How much charge puts NeLi¹²⁺'s 2pπ level at −18?

An electron in ℝ³ has H = −½Δ − λ(10/r_A + 3/r_B) in atomic units, with A and B fixed 0.5 apart. 2pπ is the lowest level with axial angular momentum 1. We enclose the coupling λ at which its energy is −18.

Bounds are rounded outwards (lower ones down, upper ones up), and the denominator ⟨P·WP⟩ is rounded down. Gaps come from the printed bounds.

Put ξ = (r_A+r_B)/0.5, η = (r_B−r_A)/0.5 and ψ = (x+iy)e^(−1.5ξ)P(ξ,η), with AB along z. Times 2r_Ar_B, the equation becomes LP = λWP, with W = 6.5ξ + 3.5η ≥ 3 and
LP = −(ξ²−1)(P_ξξ − 3P_ξ) − 4ξ(P_ξ − 1.5P) − (1−η²)(P_ηη − 2.25P) + 4ηP_η.
L is symmetric for the weight [(ξ²−1)(1−η²)]e^(−3ξ), under which ξ and η are independent, with ⟨ξ⟩ = 7/4, ⟨ξ²⟩ = 10/3, ⟨ξ³⟩ = 251/36, ⟨ξ⁴⟩ = 145/9, ⟨η²⟩ = 1/5, ⟨η⁴⟩ = 3/35, ⟨η⁶⟩ = 1/21, ⟨η⁸⟩ = 1/33 and ⟨η¹⁰⟩ = 3/143.

λ is the lowest eigenvalue of this problem, and Temple's bound needs a floor ρ under the second. The values of 1/λ are the eigenvalues of the attraction relative to −½Δ + 18. For one charge Z they are (1/6)Z times 1/2 (once), 1/3, 1/4, …, from hydrogen's levels at m = 1. By Weyl's inequality, the sum's second is at most A's second plus B's first. So 1/λ₂ ≤ (5/3)(1/3) + (1/2)(1/2), and ρ = 36/29 will do. Adding the two top ones already gives λ ≥ 12/13.

L acts as
L(1) = 2.25 + 6ξ − 2.25η²,
L(η) = 6.25η + 6ξη − 2.25η³,
L(η²) = −2 + 12.25η² + 6ξη² − 2.25η⁴,
L(ξ) = −3 − 1.75ξ + 9ξ² − 2.25ξη²,
L(η³) = −6η + 20.25η³ + 6ξη³ − 2.25η⁵,
so P = 10 + ξ + 10η + 6η² + 2η³ has LP = 7.5 + 58.25ξ + 50.5η + 9ξ² + 60ξη + 51η² + 33.75ξη² + 18η³ + 12ξη³ − 13.5η⁴ − 4.5η⁵ and WP = 65ξ + 35η + 6.5ξ² + 68.5ξη + 35η² + 39ξη² + 21η³ + 13ξη³ + 7η⁴.
Then ⟨P·LP⟩/⟨P·WP⟩ ≈ 2503.75/2463.51, the mean, is between 1.0163 and 1.0164, so λ ≤ 1.0164. The residual f = LP − 1.02WP is
7.5 − 8.05ξ + 14.8η + 2.37ξ² − 9.87ξη + 15.3η² − 6.03ξη² − 3.42η³ − 1.26ξη³ − 20.64η⁴ − 4.5η⁵.
Averaged over η, f² is about 109.21 − 214.44ξ + 150.70ξ² − 43.873ξ³ + 5.6169ξ⁴, and its exact coefficients give ⟨f²⟩ ≤ 20.9. The variance is at most ⟨f²/W⟩/⟨P·WP⟩, and W ≥ 3 puts that under 20.9/(3×2463.51) ≤ 0.00283. Temple's bound, mean − variance/(ρ − mean), is λ ≥ 1.0163 − 0.00283/(36/29 − 1.0164) ≥ 1.003.

Goerisch's device recovers what W ≥ 3 wastes: for any polynomial w, ⟨f²/W⟩ ≤ 2⟨fw⟩ − ⟨Ww²⟩ + ⟨(f−Ww)²⟩/3. From 6.97 at w = 0, the best w of degrees (0,1) in ξ and η gives 3.37 (λ ≥ 1.0102), (1,2) gives 2.06 (λ ≥ 1.0125), (1,4) gives 1.63 (λ ≥ 1.0133), (2,6) gives 1.36 (λ ≥ 1.0138) and (4,8) gives 1.32 (λ ≥ 1.0139).

At w = 0, dropping any term but the 10 from 10 + ξ + 10η + 6η² + 2η³ leaves [0.53, 1.07] without 10η, [0.86, 1.03] without 6η², [1.000, 1.017] without ξ and [0.988, 1.018] without 2η³.

Lehmann's method maximizes Temple's bound over all P of given degrees in ξ and η, still with ρ = 36/29. The small w has the same degrees as P, and the large w, which the gap refers to, one more in ξ and two more in η. Each row raises whichever degree turns out to help more.
degrees | λ ≥ (small w) | λ ≥ (large w) | λ ≤ | gap/λ | time
(0,0) | 0.495 | 0.895 | 1.082 | 18% | 1 ms
(0,1) | 0.914 | 0.986 | 1.027 | 4.0% | 2 ms
(0,2) | 0.9932 | 1.0086 | 1.0169 | 0.82% | 2 ms
(0,3) | 1.0046 | 1.0124 | 1.0162 | 0.37% | 4 ms
(1,3) | 1.01380 | 1.01468 | 1.01519 | 0.050% | 10 ms
(1,4) | 1.01454 | 1.01494 | 1.01516 | 0.022% | 20 ms
(2,4) | 1.015041 | 1.015101 | 1.015135 | 0.0033% | 40 ms
(3,4) | 1.015093 | 1.015119 | 1.015133 | 0.0014% | 70 ms
(3,5) | 1.0151230 | 1.0151288 | 1.0151323 | 0.00034% | 0.1 s

By scaling, charges 10 and 3 at the distance 0.5λ have the energy (−18)/λ². By the virial theorem, distance times energy falls as they part, so NeLi¹²⁺ at 0.5 has 2pπ above (−18)/1.015128 ≥ −17.74.